Four particles with a Coulomb-plus-linear potential: the lowest level of each permutation symmetry

Four particles of equal mass move in the three-dimensional continuum at zero total momentum, with H = Σpᵢ²/2m + Σv(rᵢⱼ) over 6 pairs and v(r) = r − 2/r. Units are ħ = m = 1. Functions of their positions are sorted by Young diagrams, from the symmetric [4] to the antisymmetric [1,1,1,1]. Bound the bottom E of the spectrum for each diagram. Which orderings follow?

Bounds and ranges are rounded outwards (lower ends down, upper ends up). Gaps come from the printed numbers.

Pairs. At zero total momentum H is the sum over pairs of ap² + v with a = 2/4 (Hall–Post), so an even pair is above that operator's lowest even level, and an odd pair above its lowest odd one. These are at least −1.315 and 1.167. On average, even pairs outnumber odd ones by the diagram's content, Σ(column − row).
Stars. H is also half the sum, over each choice of a central particle, of the others moving independently around it in ap² + v with a = 1/3 (Lévy-Leblond). They must fill its levels as if each column of the diagram were one kind of fermion. Let Fₙ be the sum of the lowest n states; labels such as 1p count the levels within a partial wave. A column of length n then contributes [(4 − n)Fₙ + nFₙ₋₁]/2. The lowest states are at or above −2.523 (1s) and 0.521 (1p ×3).
diagram | content | even, odd pairs | pairs: E ≥
[4] | 6 | 6, 0 | −7.890
[3,1] | 2 | 4, 2 | −2.926
[2,2] | 0 | 3, 3 | −0.444
[2,1,1] | −2 | 2, 4 | 2.038
[1,1,1,1] | −6 | 0, 6 | 7.002
Stars beat pairs for none of these; for [1,1,1,1] they give 2 F₃ ≥ −2.962.

Upper bounds come from one determinant for each column, a product that has exactly that symmetry because the columns fill nested sets of oscillator orbitals, the lowest being exp(−r²/2s), filled in the order x, y, z, xx, xy, xz, yy, …. With Q quanta, their internal kinetic energy is (Q + 4.5)/2s, and their potential energy is a sum of Talmi integrals Iₖ, the means of v in the densities r²ᵏ exp(−r²/2s). As v is concave in r², any tangent α + λr² lies above it, and that solvable problem bounds E from the same side (envelope theory). The gap to the best lower bound is relative to the trial state's kinetic energy.
diagram | Q | ⟨V⟩ | s | E ≤ | envelope: E ≤ | gap
[4] | 0 | 6I₀ | 0.163 | −6.045 | 0.320 | 13%
[3,1] | 1 | 4I₀ + 2I₁ | 0.245 | −0.704 | 4.013 | 20%
[2,2] | 2 | (11/4)I₀ + (5/2)I₁ + (3/4)I₂ | 0.323 | 3.144 | 6.901 | 36%
[2,1,1] | 2 | 2I₀ + 4I₁ | 0.33 | 3.608 | 6.901 | 16%
[1,1,1,1] | 3 | 6I₁ | 0.414 | 7.352 | 9.332 | 3.9%

What follows. The bounds order 9 of the 10 pairs of diagrams, through chains of these steps: [4] is below [3,1]; [3,1] is below [2,2] and [2,1,1]; [2,2] and [2,1,1] are below [1,1,1,1]. The step from [4] to [3,1] costs between 3.1 and 7.2.